Ground state of 17 particles with the Riesz repulsion 1/r² in a hard-walled disc

17 identical classical particles are confined to the disc ρ ≤ 1 in 2 dimensions. Each of the 136 pairs adds v = 1/r², with r the straight-line distance. Enclose the lowest energy E₀ over all configurations.

Bounds, including the cost of any other n, are rounded outwards (lower ones down, upper ones up) after allowing for numerical error, which can move even a round value. Gaps come from the printed bounds, and shares of the gap are rounded so that they add up.

The tangent in r² at r = 1.46 gives v ≥ 0.93826 − 0.22009r² (rounded outwards). All points lie in a ball of squared radius 1, so Σ_pairs r² ≤ 289, and E₀ ≥ 63. A regular 17-gon at ρ = 1 has the distances 0.367, 0.722, 1.053, 1.347, 1.596, 1.79, 1.924, 1.991. Unrounded, they give v = 7.4044, 1.9158, 0.90210, 0.55082, 0.39257, 0.31199, 0.27024, 0.25215, so E₀ ≤ 204.1.

The best of 600 numerical descents (one mirror line), with its particles grouped by ρ, and with distances and energies from the unrounded positions:
particles | ρ | azimuths φ (°) | nearest r | Σv within
4 | 0.425 | 83 173 263 353 | 0.58 to 0.6 | 13.8720
13 | 1 | 0 28 55 83 111 138 166 194 221 249 277 305 332 | 0.47 to 0.48 | 91.0163
Pairs between rows add 63.3991. The total, verified and rounded up, gives E₀ ≤ 168.288.

Let K(x, x′) = Σ_m K_m(ρ, ρ′) cos m(φ − φ′). If each K_m is a positive semidefinite form in a few functions of ρ, then Σ_ij K, with i = j included, is a sum of squares. Subtracting it and sharing the one-body terms among the pairs gives E₀ ≥ 136 min [v − 2K(x, x′) + W(x) + W(x′)] with W = −K(x, x)/16. With functions adapted to the trial configuration above, a semidefinite program picks K at sampled positions, and the minimum is then bounded rigorously on small cells that cover all positions. Its dual, the relaxed optimum, is a pair distribution that no configuration need have. The table gives its (uncertified) particle count and mean ρ in zones cut midway between the rows above. Gaps are relative to 17a|v′(a)| = 150, with a = 0.476 the median nearest distance.
functions for m = 0, 1, … | relaxed optimum | lower bound | gap | seconds
3 2 1 1 | 0.05 at 0.34, 16.95 at 1 | 112.5 | 37% | 5.8
4 2 2 2 1 1 | 1.01 at ≈0, 15.99 at 1 | 144.4 | 16% | 6.1
5 4 3 3 2 2 1 1 1 1 | 3.51 at 0.4, 13.49 at 1 | 166.48 | 1.2% | 10
7 5 5 4 4 4 3 3 2 2 1 1 1 1 1 | 3.98 at 0.42, 13.02 at 1 | 168.219 | 0.046% | 8.7
9 8 7 7 6 6 5 5 4 4 3 3 3 2 2 2 1 1 1 1 | 4 at 0.43, 13 at 1 | 168.229 | 0.039% | 16

A harmonic costs nothing on a thin ring where its own sum vanishes. On the trial's largest row, the unrounded angles give Σ_ij cos m(φ − φ′) = 6×10⁻⁶, 0, 1×10⁻⁹, 0.01, 0.0001, 1×10⁻⁹, 0, 0.0002, 0.05, 6×10⁻⁷, 0, 0.0008, 168.78, 0.001 for m = 1 to 14. Of the best kernel's gap of 0.059 (with shares from unrounded values), 24% is the trial's Σ_ij K, led by m = 4 (17%) and m = 9 (6%). Passing from sampled positions to whole cells loses 66%, and the rest is pairs above the minimum.

The number n of particles with ρ < 0.71875 is 4 in the trial and 4 in the best kernel's relaxed optimum. Once n is fixed, pairs with two, one or no particles there can have separate minima. For n = 4 a new kernel gives 6 × 1.20181 + 52 × 1.261283 + 78 × 1.223573 ≥ 168.236. One more kernel is made for n = 0 to 3 together and one for n = 5 to 17 together (38 s in all), and each n takes the best bound from any kernel, the earlier ones included:
n | E, at least
0 to 1 | 175.741
2 | 173.240
3 | 169.619
4 | 168.236
5 | 171.029
6 | 175.265
7 to 17 | 179.437
Every ground state thus has n = 4, and any other n costs at least 1.3 more. In all, 168.236 ≤ E₀ ≤ 168.288, a gap of 0.035% against the tangent's 70%.